Positive operators on two qubits: is AB + BA ≥ 0?

X, Y, Z are Pauli matrices, and a string is a product of them. Show that A and B are nonnegative, and decide whether AB + BA ≥ 0, as it would be for numbers.
  (a) A = 5 + 4X₁ − 2Z₁X₂; B = 9 + 4X₁ + 4Z₂ + Y₁Y₂
  (b) A = 7 − 4X₁ − 4Z₁X₂; B = 10 − 4X₁ − 4Z₂ + 3Y₁Y₂
  (c) A = 5 + 2X₁ − 4Z₁X₂; B = 6 − 4X₁ + Z₂ + 2Y₁Y₂
  (d) A = 6 − 3X₁ − 4Z₁X₂; B = 6 − X₁ − 4Z₂ − Y₁Y₂

Bounds are rounded outwards (lower ones down, upper ones up).

(a) A sum Σ aP of mutually anticommuting strings squares to Σ a², so it is at least −√(Σ a²). Splitting the terms into such groups,
  4X₁ − 2Z₁X₂ ≥ −√(16 + 4) = −2√5
and A ≥ 5 − 2√5 ≥ 0.52. Likewise
  4Z₂ + Y₁Y₂ ≥ −√(16 + 1) = −√17
  4X₁ ≥ −4
and B ≥ 5 − √17 ≥ 0.87. If A and B commuted, that would settle it. But AB − BA = 24iZ₁Y₂ − 16iY₁X₂.

Anticommuting pairs drop out of the symmetric product: AB + BA = 122 + 28X₁Z₂ + 112X₁ − 36Z₁X₂ + 40Z₂ + 10Y₁Y₂. The question is whether M = AB + BA = 122 + 2H is nonnegative, where H = 14X₁Z₂ + 56X₁ − 18Z₁X₂ + 20Z₂ + 5Y₁Y₂.

Take the state (unnormalized, with Z = 1 on ↑):
  |↑↑⟩ + 7|↑↓⟩ + |↓↑⟩ − 7|↓↓⟩ on sites 1 and 2, with ⟨X₁⟩ = ⟨Z₂⟩ = −24/25, ⟨X₁Z₂⟩ = 1, ⟨Y₁Y₂⟩ = ⟨Z₁X₂⟩ = 7/25
This gives ⟨H⟩ = 14 + 56·(−24/25) − 18·(7/25) + 20·(−24/25) + 5·(7/25) = −313/5 = −62.6. Then ⟨M⟩ = 122 + 2·(−62.6) = −3.2, so the inequality is false. M's least eigenvalue (uncertified) is about −4.208.

(b) Grouping the terms,
  −4X₁ − 4Z₁X₂ ≥ −√(16 + 16) = −4√2
and A ≥ 7 − 4√2 ≥ 1.34. Likewise
  −4Z₂ + 3Y₁Y₂ ≥ −√(16 + 9) = −5
  −4X₁ ≥ −4
and B ≥ 1. But AB − BA = −56iZ₁Y₂ + 32iY₁X₂.

Now AB + BA = 172 + 8X₁Z₂ − 136X₁ − 80Z₁X₂ − 56Z₂ + 42Y₁Y₂. The question is whether M = AB + BA = 172 + 2H is nonnegative, where H = 4X₁Z₂ − 68X₁ − 40Z₁X₂ − 28Z₂ + 21Y₁Y₂.

Take the state:
  7|↑↑⟩ + |↑↓⟩ + 7|↓↑⟩ − |↓↓⟩ on sites 1 and 2, with ⟨X₁⟩ = ⟨Z₂⟩ = 24/25, ⟨X₁Z₂⟩ = 1, ⟨Y₁Y₂⟩ = ⟨Z₁X₂⟩ = 7/25
This gives ⟨H⟩ = 4 − 68·(24/25) − 40·(7/25) − 28·(24/25) + 21·(7/25) = −93.48. Then ⟨M⟩ = 172 + 2·(−93.48) = −14.96, so the inequality is false. M's least eigenvalue is about −15.724.

(c) Grouping the terms,
  2X₁ − 4Z₁X₂ ≥ −√(4 + 16) = −2√5
and A ≥ 5 − 2√5 ≥ 0.52. Likewise
  −4X₁ + 2Y₁Y₂ ≥ −√(16 + 4) = −2√5
  Z₂ ≥ −1
and B ≥ 5 − 2√5 ≥ 0.52. But AB − BA = 16iZ₁Y₂ + 32iY₁X₂.

Now AB + BA = 44 − 12X₁Z₂ − 16X₁ − 48Z₁X₂ + 10Z₂ + 20Y₁Y₂. The question is whether M = AB + BA = 44 + 2H is nonnegative, where H = −6X₁Z₂ − 8X₁ − 24Z₁X₂ + 5Z₂ + 10Y₁Y₂.

Take the state:
  2|↑↑⟩ + 3|↑↓⟩ − 2|↓↑⟩ + 3|↓↓⟩ on sites 1 and 2, with ⟨X₁⟩ = 5/13, ⟨Z₂⟩ = −5/13, ⟨X₁Z₂⟩ = −1, ⟨Y₁Y₂⟩ = −12/13, ⟨Z₁X₂⟩ = 12/13
This gives ⟨H⟩ = −6·(−1) − 8·(5/13) − 24·(12/13) + 5·(−5/13) + 10·(−12/13) = −395/13 ≤ −30.3846. Then ⟨M⟩ = 44 + 2·(−395/13) = −218/13 ≤ −16.7692, so the inequality is false. M's least eigenvalue is about −16.801.

(d) Grouping the terms,
  −3X₁ − 4Z₁X₂ ≥ −√(9 + 16) = −5
and A ≥ 1. Likewise
  −4Z₂ − Y₁Y₂ ≥ −√(16 + 1) = −√17
  −X₁ ≥ −1
and B ≥ 5 − √17 ≥ 0.87. But AB − BA = −26iZ₁Y₂ + 8iY₁X₂.

Now AB + BA = 78 + 32X₁Z₂ − 48X₁ − 48Z₁X₂ − 48Z₂ − 12Y₁Y₂. The question is whether M = AB + BA = 78 + 4H is nonnegative, where H = 8X₁Z₂ − 12X₁ − 12Z₁X₂ − 12Z₂ − 3Y₁Y₂.

Take the state:
  7|↑↑⟩ + 2|↑↓⟩ + 7|↓↑⟩ − 2|↓↓⟩ on sites 1 and 2, with ⟨X₁⟩ = ⟨Z₂⟩ = 45/53, ⟨X₁Z₂⟩ = 1, ⟨Y₁Y₂⟩ = ⟨Z₁X₂⟩ = 28/53
This gives ⟨H⟩ = 8 − 12·(45/53) − 12·(28/53) − 12·(45/53) − 3·(28/53) = −1076/53 ≤ −20.3018. Then ⟨M⟩ = 78 + 4·(−1076/53) = −170/53 ≤ −3.2075, so the inequality is false. M's least eigenvalue is about −3.208.